The transverse-field Ising model on a sawtooth ring of 4 triangles, at Γ = 4

With Pauli matrices on 8 sites, H = C − Γ Σ Xᵢ and C = Σ J ZᵢZⱼ over 12 bonds:
J = 2 on 2–3, 3–4, 6–7, 7–8
J = −1 on 1–2, 1–3, 1–7, 1–8, 3–5, 4–5, 5–6, 5–7
Bound the lowest energy E₀.

Bounds are rounded outwards (lower ones down, upper ones up), and the values g(b) are rounded down before they are summed. Errors come from the printed bounds.

C is least, −8, in 16 configurations, such as {1,3,5,7} down, which frustrates 1–2, 1–8, 4–5, 5–6. So −8 − 8×4 = −40 ≤ E₀ ≤ −32, the energy with every X = 1. Give each site half of its bonds' energy, of size at most ½Σ|J|. Xᵢ anticommutes with that, so E₀ ≥ −4×√(4² + 1.5²) − 2×√(4² + 2²) − 2×√(4² + 3²) ≥ −36.033.

No off-diagonal element is positive, so E₀ ≥ min Hψ/ψ over configurations, for any ψ > 0 (Barta). Take ψ = r^(C/2) with r = 0.895. If flipping site i raises C by 2bᵢ, then Hψ/ψ = Σ g(bᵢ) with g(b) = −b/2 − 4×0.895ᵇ, which is at least −5.056 at b = 6, −4.567 at 4, −4.368 at 3, −4.205 at 2, −4.08 at 1, −4 at 0, −3.97 at −1, −3.994 at −2, −4.08 at −3, −4.235 at −4, −4.783 at −6. The worst configuration at each value of C:
C | configurations | down spins of the worst | Hψ/ψ
−8 | 16 | {1,3,5,7} | 2g(6) + 4g(1) + 2g(0) ≥ −34.432
−6 | 32 | {2,4,6} | g(6) + 2g(2) + 3g(1) + g(0) + g(−1) ≥ −33.676
−4 | 24 | {2,4} | g(6) + 2g(2) + 2g(1) + 2g(−1) + g(−2) ≥ −33.56
−2 | 40 | {1,3,5,6} | g(6) + g(3) + 2g(1) + g(0) + 2g(−2) + g(−3) ≥ −33.652
0 | 50 | {1,3} | g(4) + g(3) + g(2) + g(1) + g(−1) + g(−2) + g(−3) + g(−4) ≥ −33.499
2 | 24 | {1,2} | g(4) + g(3) + g(0) + 2g(−1) + g(−2) + g(−3) + g(−4) ≥ −33.184
4 | 24 | {1,3,5} | g(6) + 2g(1) + 2g(−2) + 2g(−3) + g(−6) ≥ −34.147
6 | 24 | {1,2,3,5} | g(2) + g(1) + g(0) + g(−1) + g(−2) + 2g(−3) + g(−6) ≥ −33.192
8 | 12 | {1} | g(4) + 2g(−1) + 2g(−3) + 3g(−4) ≥ −33.372
10 | 8 | {1,2,5} | g(3) + 2g(−2) + 3g(−3) + g(−4) + g(−6) ≥ −33.614
16 | 2 | {1,5} | 4g(−3) + 2g(−4) + 2g(−6) ≥ −34.356
So Barta's bound is E₀ ≥ −34.432.

The eigenvector certifies −33.33527 ≤ E₀ ≤ −33.33526. It has mean X ≈ 0.96, and weight ≈ 0.15 on the 16 minima of C. Optimized Barta and Rayleigh bounds, with sizes counted after symmetry, and errors from that upper end relative to the 1.33526 that it gains below −32:
  log ψ ∝ C (1 parameter): −34.420 (81%) and −33.325 (0.77%)
  a weight per bond (3 parameters): −33.911 (43%) and −33.3277 (0.57%)
  + ZᵢZⱼ at distance 2 (9 parameters): −33.410 (5.6%) and −33.33517 (<0.01%)
  + all ZᵢZⱼ (10 parameters): −33.397 (4.6%) and −33.33519 (<0.01%)
  + any function of each bᵢ (15 parameters): −33.3404 (0.38%) and −33.33526 (<0.01%)
Minimizing ⟨H⟩ subject only to ⟨O†O⟩ ≥ 0 needs no enumeration. It gives −33.366 (2.3%; 33 moments) with O spanned by 1 and single Paulis, −33.366 (2.3%; 63 moments) with bond ZZ too and −33.33528 (<0.01%; 342 moments, 0.1 s) with all bond strings.

The two simple lower bounds at other fields, each retuned, with wC shared out among the sites and the rest bounded by C's minimum:
Γ | w | anticommutation ≥ | r | Barta ≥ | E₀ ≤
0.25 | 0.05 | −9.77 | 0.57 | −9.09 | −8.61
1 | 0.25 | −15.01 | 0.737 | −13.27 | −11.90
3 | 0.8 | −29.01 | 0.868 | −26.99 | −25.71
10 | 1 | −81.73 | 0.9531 | −81.12 | −80.57